A moment hierarchy for spins 5/2 on a polyhedron of 18 triangles and 6 quadrilaterals

All 17 sites have spin s = 5/2. H = Σ J Sᵢ·Sⱼ over 39 bonds:
J = 1 on the path 1–2–…–17, 1–4, 1–14, 2–8, 2–16, 3–5, 3–7, 3–8, 4–13, 5–7, 5–12, 5–13, 6–10, 6–12, 7–9, 8–16, 8–17, 9–17, 11–15, 11–17, 12–15, 13–15, 14–16, 15–17
It has 1.7×10¹³ states and 12 site symmetries. Enclose its ground-state energy E₀.

Bounds, including those in the coupled state's steps, are rounded outwards (lower ones down, upper ones up). Gaps and percentages come from the printed bounds.

Luttinger–Tisza. As a matrix, J + diag(μ) ⪰ 0 for μ = 3 on {1,10}, 2.8 on {2,4,6,9,11,14}, 3.23 on {3,7,12,13,16,17} and 1.9 on {5,8,15}. Then H + ½Σ μSᵢ² is a sum of squares, and E₀ ≥ −½Σ μ s(s+1) = −½(2×3×8.75 + 6×2.8×8.75 + 6×3.23×8.75 + 3×1.9×8.75) ≥ −209.48. With s² instead, unentangled states have ⟨H⟩ ≥ −149.63.

Or split H into solvable pieces and their symmetry images, and add up the minima. S(A) sums the spins on the sites A:
  0.5 S₁·S(2,4,14) ≥ −0.5×(5/2)×(15/2 + 1) = −10.625; likewise S₁₀·S(6,9,11)
  0.5 S₂·S(1,3,16) ≥ −0.5×(5/2)×(15/2 + 1) = −10.625 [6 images]
  0.25 S(2,3,8)² ≥ 0.25×(1/2)×(3/2) = 0.1875 [12 images]
  0.25 S(3,5,7)² ≥ 0.25×(1/2)×(3/2) = 0.1875; likewise S(3,7,8)², S(5,12,13)², S(8,16,17)², S(12,13,15)² and S(15,16,17)²
Pairs in several pieces get their full J: 2×0.5 = 1 on 1–2, 2–3, 2–8, 3–5, 3–7 (and pairs equivalent by symmetry). Subtract the squares' s(s+1) terms, 13.5×8.75 = 118.125. So E₀ ≥ −2×10.625 − 6×10.625 + 12×0.1875 + 6×0.1875 − 118.125 = −199.75. Luttinger–Tisza's optimum would make 0.5 S₁·S(2,4,14) ≈ −13.1, below its minimum.

From above, couple spins of sizes a and b to c (a ⊗ b → c), step by step. In a coupled state Sᵢ acts as gᵢS(A) (projection theorem), with g = 1 at first. Joining A to B adds the energy K times the product S(A)·S(B), where K = Σ J gᵢgⱼ over the bonds between them:
  Align S(2,4,14) to 15/2: g = 1/3.
  Align S(3,13,16) to 15/2: g = 1/3.
  Align S(5,8,15) to 15/2: g = 1/3.
  Align S(6,9,11) to 15/2: g = 1/3.
  Align S(7,12,17) to 15/2: g = 1/3.
  S₁ with S(2,4,14), 5/2 ⊗ 15/2 → 5: product (30 − 8.75 − 63.75)/2 = −21.25, K = 3×1×(1/3) = 1, energy −21.25; g scales by (8.75 − 21.25)/30 = −5/12 and 17/12.
  S(1,2,4,14) with S(7,12,17), 5 ⊗ 15/2 → 25/2: product (168.75 − 30 − 63.75)/2 = 37.5, K = 0, energy 0; g scales by (30 + 37.5)/168.75 = 2/5 and 3/5.
  S(6,9,11) with S₁₀, 15/2 ⊗ 5/2 → 5: product (30 − 63.75 − 8.75)/2 = −21.25, K = 3×1×(1/3) = 1, energy −21.25; g scales by (63.75 − 21.25)/30 = 17/12 and −5/12.
  S(3,13,16) with S(6,9,10,11), 15/2 ⊗ 5 → 25/2: product (168.75 − 63.75 − 30)/2 = 37.5, K = 0, energy 0; g scales by (63.75 + 37.5)/168.75 = 3/5 and 2/5.
  S(3,6,9,10,11,13,16) with S(5,8,15), 25/2 ⊗ 15/2 → 12: product (156 − 168.75 − 63.75)/2 = −38.25, K = 6×1×(1/5)×(1/3) + 3×1×(17/90)×(1/3) = 53/90, energy −22.525; g scales by (168.75 − 38.25)/156 = 87/104 and 17/104.
  S(1,2,4,7,12,14,17) with S(3,5,6,8,9,10,11,13,15,16), 25/2 ⊗ 12 → 1/2: product (0.75 − 168.75 − 156)/2 = −162, K = 6×1×(87/520)×(17/90) + 3×1×(17/312)×(17/90) + 3×1×(87/520)×(1/5) + 6×1×(17/312)×(1/5) + 6×1×(493/3120)×(1/5) > 0.57587, energy < −93.29.
So E₀ ≤ −2×21.25 − 22.525 − 93.29 < −158.31, with S = 1/2.

Matrix-product states of spin 1/2 keeping 10, 30, 100 and 300 multiplets (99 s) certify E₀ ≤ −156.70, −163.33, −165.52 and −166.14. From below, minimize ⟨H⟩ over moments that obey ⟨O†O⟩ ≥ 0 for O in a growing span of operators, and two commutator conditions that any ground state meets. Quadratics are Sᵢ·Sⱼ, Sᵢ×Sⱼ and the symmetric traceless tensors SᵢᵃSⱼᵇ (also with i = j). Gaps are relative to the best trial energy, −166.14:
  the identity and the 17 spins, which is Luttinger–Tisza with the best μ (21 moments, <0.1 s): E₀ ≥ −209.29, gap 26%
  + quadratics on the 39 bonds (278 moments, 0.2 s): E₀ ≥ −169.75, gap 2.2%
  + quadratics on 99 pairs within distance 2 (843 moments, 1 s): E₀ ≥ −168.07, gap 1.2%
  + quadratics on all 136 pairs (934 moments, 2 s): E₀ ≥ −167.84, gap 1.0%
  + ⟨[H, Sᵢ·Sⱼ×Sₖ]⟩ = 0 (934 moments, 2 s): E₀ ≥ −167.81, gap 1.0%
  + ⟨[O†, [H, O]]⟩ ≥ 0 (934 moments, 6 s): E₀ ≥ −167.60, gap 0.88%
So −9.859 ≤ E₀/17 ≤ −9.772. Entanglement gains at least −149.63 + 166.14 = 16.51, and the enclosure's width, 1.46, is 8.8% of that.

The quadratics gain 41.45 in reaching −167.84. That bound falls to −171.79 (10% of the gain lost) without Sᵢ·Sⱼ, falls to −197.87 (72% of the gain lost) without Sᵢ×Sⱼ and barely changes without the tensors.

Uncertified mean ⟨Sᵢ·Sⱼ⟩ in the last relaxation (trial state in brackets), for 58 of the 136 pairs:
  distance 1: −6.95 (−6.94) on 6 pairs like 1–2, −5.90 (−5.97) on 12 pairs like 2–3, −0.73 (−0.47) on 6 pairs like 2–8, −3.28 (−3.20) on 12 pairs like 3–5, −3.78 (−3.86) on 3 pairs like 3–7
  distance 2: 5.21 (5.23) on 6 pairs like 1–3, 0.31 (0.29) on 6 pairs like 1–5
  distance 3: 5.32 (5.43) on 6 pairs like 1–6
  distance 4: −5.22 (−5.34) on 1–10
The pieces' gap of 20% arises as the trial state's unrounded correlations give 0.5 S₁·S(2,4,14) ≈ −10.41 against −10.625, 0.5 S₂·S(1,3,16) ≈ −9.4 against −10.625, 0.25 S(2,3,8)² ≈ 1.7 against 0.1875 and 0.25 S(3,5,7)² ≈ 1.4 against 0.1875.

With ⟨H⟩ at most the trial energy, quadratics and commutators certify that in any ground state ⟨Sᵢ·Sⱼ⟩, averaged over the 6 pairs like 2–8, is in [−1.97, 0.81], which leaves its sign open. Likewise S(S+1) ≤ 8, so the total spin is at most 3/2.